A correlation in the spin-1 Ising antiferromagnet in a field on the medial bow-tie lattice

The infinite medial bow-tie lattice has sites A to E in each cell (x,y). The bonds are A–B, A–C, A–D(0,−1), A–E(0,−1), B–C, B–C(−1,0), B–D, C–E, D–E, D–E(−1,0) and their translates, where a bare letter means cell 0. Each site has a spin σ = +1, 0 or −1. The Boltzmann weight has a factor (3/5)^(σᵢσⱼ) for each bond and (4/3)^σᵢ for each site. Bound ⟨σᵢσⱼ⟩ on sites A and E(0,−1), averaged over the lattice's symmetries, in any periodic Gibbs state.

Bounds are rounded outwards (lower ones down, upper ones up), and the gaps between them come from the printed numbers.

Averaging over lattice symmetries keeps a state Gibbs. In a Gibbs state any finite set of free sites has Boltzmann probabilities given its boundary (the Dobrushin–Lanford–Ruelle equations), but the boundary's distribution is unknown. So any quantity's average lies between its least and greatest conditional mean, and terms that average to zero by symmetry may be added to it first. The tables give these conditional means, with one boundary state for each distinct row of means, and in each ⟨X⟩ is the wanted average.

Let site 0 = A be free, with the boundary 1 = B, 2 = C, 3 = D(0,−1), 4 = E(0,−1). Take X = (σ₀σ₁ + σ₀σ₂ + σ₀σ₃ + σ₀σ₄)/4.
boundary | odds +:0:− | X
++++ | 11664:67500:390625 | −0.807
+++0 | 1296:4500:15625 | −0.502
+++− | 144:300:625 | −0.225
++0− | 16:20:25 | −9/244
++−− | 16:12:9 | 0
+0−− | 400:180:81 | −0.121
+−−− | 10000:2700:729 | −0.345
0−−− | 250000:40500:6561 | −0.615
−−−− | 6250000:607500:59049 | −0.8951
X is least at −−−−, so ⟨X⟩ ≥ −0.8951. X is greatest at ++−−, so ⟨X⟩ ≤ 0.

Let site 0 = B be free, with the boundary 1 = A, 2 = C, 3 = C(−1,0), 4 = D. Take X = σ₀σ₁ and Y = σ₁σ₂. By symmetry ⟨X⟩ = ⟨Y⟩.
boundary | odds +:0:− | X | Y | X − (1/8)(X − Y) | X − (2/9)(X − Y)
++++ | 11664:67500:390625 | −0.807 | 1 | −0.581 | −0.405
+++0 | 1296:4500:15625 | −0.669 | 1 | −0.460 | −0.298
+++− | 144:300:625 | −0.450 | 1 | −0.269 | −0.128
++0− | 16:20:25 | −9/61 | 1 | −0.004 | 0.107
++−− | 16:12:9 | 7/37 | 1 | 0.291 | 0.369
+0++ | 1296:4500:15625 | −0.669 | 0 | −0.585 | −0.520
+0+0 | 144:300:625 | −0.450 | 0 | −0.394 | −0.350
+0+− | 16:20:25 | −9/61 | 0 | −0.129 | −0.115
+00− | 16:12:9 | 7/37 | 0 | 0.166 | 0.147
+0−− | 400:180:81 | 319/661 | 0 | 0.422 | 2233/5949
+−++ | 144:300:625 | −0.450 | −1 | −0.519 | −0.572
+−+0 | 16:20:25 | −9/61 | −1 | −0.254 | −0.337
+−+− | 16:12:9 | 7/37 | −1 | 0.041 | −0.075
+−0− | 400:180:81 | 319/661 | −1 | 0.297 | 0.153
+−−− | 10000:2700:729 | 0.6904 | −1 | 0.479 | 0.315
0+++ | 1296:4500:15625 | 0 | 0 | 0 | 0
−+++ | 144:300:625 | 0.450 | −1 | 0.269 | 0.128
−++0 | 16:20:25 | 9/61 | −1 | 0.004 | −0.107
−++− | 16:12:9 | −7/37 | −1 | −0.291 | −0.369
−+0− | 400:180:81 | −0.4826 | −1 | −0.547 | −0.598
−+−− | 10000:2700:729 | −0.6904 | −1 | −0.7291 | −0.759
−0++ | 16:20:25 | 9/61 | 0 | 0.129 | 0.115
−0+0 | 16:12:9 | −7/37 | 0 | −0.166 | −0.147
−0+− | 400:180:81 | −0.4826 | 0 | −0.422 | −0.375
−00− | 10000:2700:729 | −0.690 | 0 | −0.604 | −0.537
−0−− | 250000:40500:6561 | −0.819 | 0 | −0.717 | −0.637
−−++ | 16:12:9 | −7/37 | 1 | −0.041 | 0.075
−−+0 | 400:180:81 | −0.4826 | 1 | −0.297 | −0.153
−−+− | 10000:2700:729 | −0.6904 | 1 | −0.479 | −0.315
−−0− | 250000:40500:6561 | −0.819 | 1 | −0.592 | −0.415
−−−− | 6250000:607500:59049 | −0.895 | 1 | −0.658 | −0.474
X − (1/8)(X − Y) is least at −+−−, so ⟨X⟩ ≥ −0.7291. X − (2/9)(X − Y) is greatest at +0−−, so ⟨X⟩ ≤ 2233/5949.

Using every such identity gives a linear program for the boundary states' probabilities. Each row below adds one set of free sites, which replaces any that it contains. Gaps are relative to |⟨σᵢσⱼ⟩|, which is 0.161 at the Monte Carlo estimate.
region added | unknowns | ⟨σᵢσⱼ⟩ ≥ | ⟨σᵢσⱼ⟩ ≤ | gap | time
each single site | 108 | −0.451 | −0.007 | 276% | 0.03 s
A, B | 243 | −0.373 | −0.064 | 192% | 0.04 s
B, C | 378 | −0.297 | −0.072 | 140% | 0.1 s
C(−1,0), B | 756 | −0.282 | −0.078 | 127% | 0.7 s
A, B, C | 756 | −0.280 | −0.096 | 114% | 0.4 s
D(0,−1), A, B | 1,134 | −0.259 | −0.097 | 101% | 2 s
B, C, D, E | 1,350 | −0.245 | −0.101 | 89% | 4 s
B(0,−1), C(0,−1), D(0,−1), E(0,−1), A | 1,890 | −0.230 | −0.111 | 74% | 20 s

In row 3, the range is [−0.539, 0.491] from one region and its own symmetries alone, [−0.435, 0.209] with identities between single sites and [−0.309, −0.068] with those between pairs. The largest shifts, in total variation, that each neighbour alone can cause in a site's distribution sum to as much as 4×0.343 ≈ 1.37, so Dobrushin's criterion does not apply. With the weight (3/5)^(σᵢσⱼ) changed to w^(σᵢσⱼ), row 3 gives [−0.878, −0.021] at w = 1/4, [−0.629, −0.049] at w = 2/5, [−0.137, −0.059] at w = 3/4 and [−0.071, −0.038] at w = 5/6.